A two-dimensional donor at the focus of a hard half ellipse

Let r₁ and r₂ be the distances from z = −2 and z = 2 on the axis. An electron is kept to r₁ + r₂ < 20 and z > 0, with ψ = 0 on the boundary and H = −½∇² − 1/r₂, in effective atomic units. Enclose E, the lowest level that is odd in y, in the continuum (y, z) plane.

Bounds are rounded outwards (lower ones down, upper ones up), as are the least and greatest ratios before they are added. Gaps come from the printed numbers.

Removing the wall gives E ≥ −2/9. The disc of radius 2 about the nucleus fits inside, so a local-energy bound in it gives E ≤ 0.7608. The disc of radius 10 contains the cavity, so a local-energy bound in it gives E ≥ −0.2218.

With ξ, η = (r₁ ± r₂)/4 and ψ = y f(ξ)g(η), 2r₁r₂(H − ε)ψ/ψ = α(ξ) + β(η), where
  αf = (1 − ξ²)f″ − 3ξf′ − (8εξ² + 4ξ)f,
  βg = (η² − 1)g″ + 3ηg′ + (8εη² − 4η)g.
For positive f and g that vanish at the wall, min α + min β ≥ 0 proves E ≥ ε, and max α + max β ≤ 0 proves E ≤ ε, since (H − ε)ψ/ψ then has one sign (Barta). Put ξ = 1 + 4t in f and η = 1 − t in g, with derivatives in t from now on. When a quotient's numerator and denominator are expanded in t^j(1 − t)^(n − j), it is a weighted mean of the ratios of their coefficients.

At ε = −0.22:
  αf = −(½t + t²)f″ − (0.75 + 3t)f′ − (2.24 + 1.92t − 28.16t²)f, and a finite α needs f″(1) = −(5/2)f′(1),
  f = (1 − t)(79 − 263t + 393t² − 316t³ + 135t⁴ − 24t⁵) = 79 − 342t + 656t² − 709t³ + 451t⁴ − 159t⁵ + 24t⁶,
  α = (79.54 + 79.94t − 33.97t² − 2760.05t³ + 7426.2t⁴ − 7952t⁵ + 3847.68t⁶ − 675.84t⁷)/(79 − 263t + 393t² − 316t³ + 135t⁴ − 24t⁵),
  with ratios 79.54/79 ≈ 1.0068, 636.72/290 ≈ 2.1956, 2116.01/474 ≈ 4.4642, 1053.1/469 ≈ 2.2454, 429/306 ≈ 1.4020, 296.04/129 ≈ 2.2949, 48.65/33 ≈ 1.4742, 11.5/4 ≈ 2.8750.
  βg = −(2t − t²)g″ − (3 − 3t)g′ − (5.76 − 7.52t + 1.76t²)g, and a finite β needs g″(1) = 0,
  g = (1 − t)(3 − 2t + t²) = 3 − 5t + 3t² − t³,
  β = (−2.28 + 4.08t − 11.08t² + 11.04t³ − 1.76t⁴)/(3 − 2t + t²),
  with ratios −2.28/3 ≈ −0.7600, −5.04/10 ≈ −0.5040, −12.52/13 ≈ −0.9631, −8/8 ≈ −1.0000, 0/2 ≈ 0.0000.
Since 1.006 − 1.000 > 0, E ≥ −0.22.

At ε = −0.12:
  αf = −(½t + t²)f″ − (0.75 + 3t)f′ − (3.04 + 8.32t − 15.36t²)f,
  f = (1 − t)(25 − 48t + 41t² − 17t³ + 3t⁴) = 25 − 73t + 89t² − 58t³ + 20t⁴ − 3t⁵,
  α = (−21.25 − 10.83t + 302.47t² − 692.97t³ + 657.08t⁴ − 286.08t⁵ + 46.08t⁶)/(25 − 48t + 41t² − 17t³ + 3t⁴),
  with ratios −21.25/25 ≈ −0.850, −138.33/102 ≈ −1.356, −70.43/176 ≈ −0.400, −16.39/167 ≈ −0.098, −34.06/93 ≈ −0.366, −22.6/29 ≈ −0.779, −5.5/4 ≈ −1.375.
  βg = −(2t − t²)g″ − (3 − 3t)g′ − (4.96 − 5.92t + 0.96t²)g,
  g = (1 − t)(3 − 2t + t²) = 3 − 5t + 3t² − t³,
  β = (0.12 − 2.32t − 4.68t² + 7.84t³ − 0.96t⁴)/(3 − 2t + t²),
  with ratios 0.12/3 ≈ 0.040, −1.84/10 ≈ −0.184, −10.92/13 ≈ −0.840, −8/8 ≈ −1.000, 0/2 ≈ 0.000.
Since −0.09 + 0.04 < 0, E ≤ −0.12.

Polynomials fitted to flatten α and β do better, and are checked exactly. Numerical solutions guide the fits and each ε. The ranges are taken at ε ≈ E, and gaps are relative to the free level's binding 2/9. Degrees 2, 3 and 4 gave no enclosure.
degree | range of α | range of β | lower | upper | relative gap | seconds
6 | 0.13 | 0.014 | −0.1733 | −0.1641 | 0.041 | 0.2
8 | 0.010 | 6.1e-4 | −0.16748 | −0.16696 | 0.0023 | 0.2
11 | 4.4e-4 | 4.8e-6 | −0.167286 | −0.167264 | 9.9e-5 | 0.2
15 | 2.7e-6 | 6.4e-9 | −0.16727525 | −0.16727512 | 5.9e-7 | 0.3
α and β approach the separation constants 0.4862 and −0.4862 (uncertified).

Scaling the wall and both foci together:
focus's z | lower | upper
1.4 | −0.10392 | −0.10391
1.8 | −0.15365 | −0.15364
2 | −0.16728 | −0.16727
2.8 | −0.19742 | −0.19741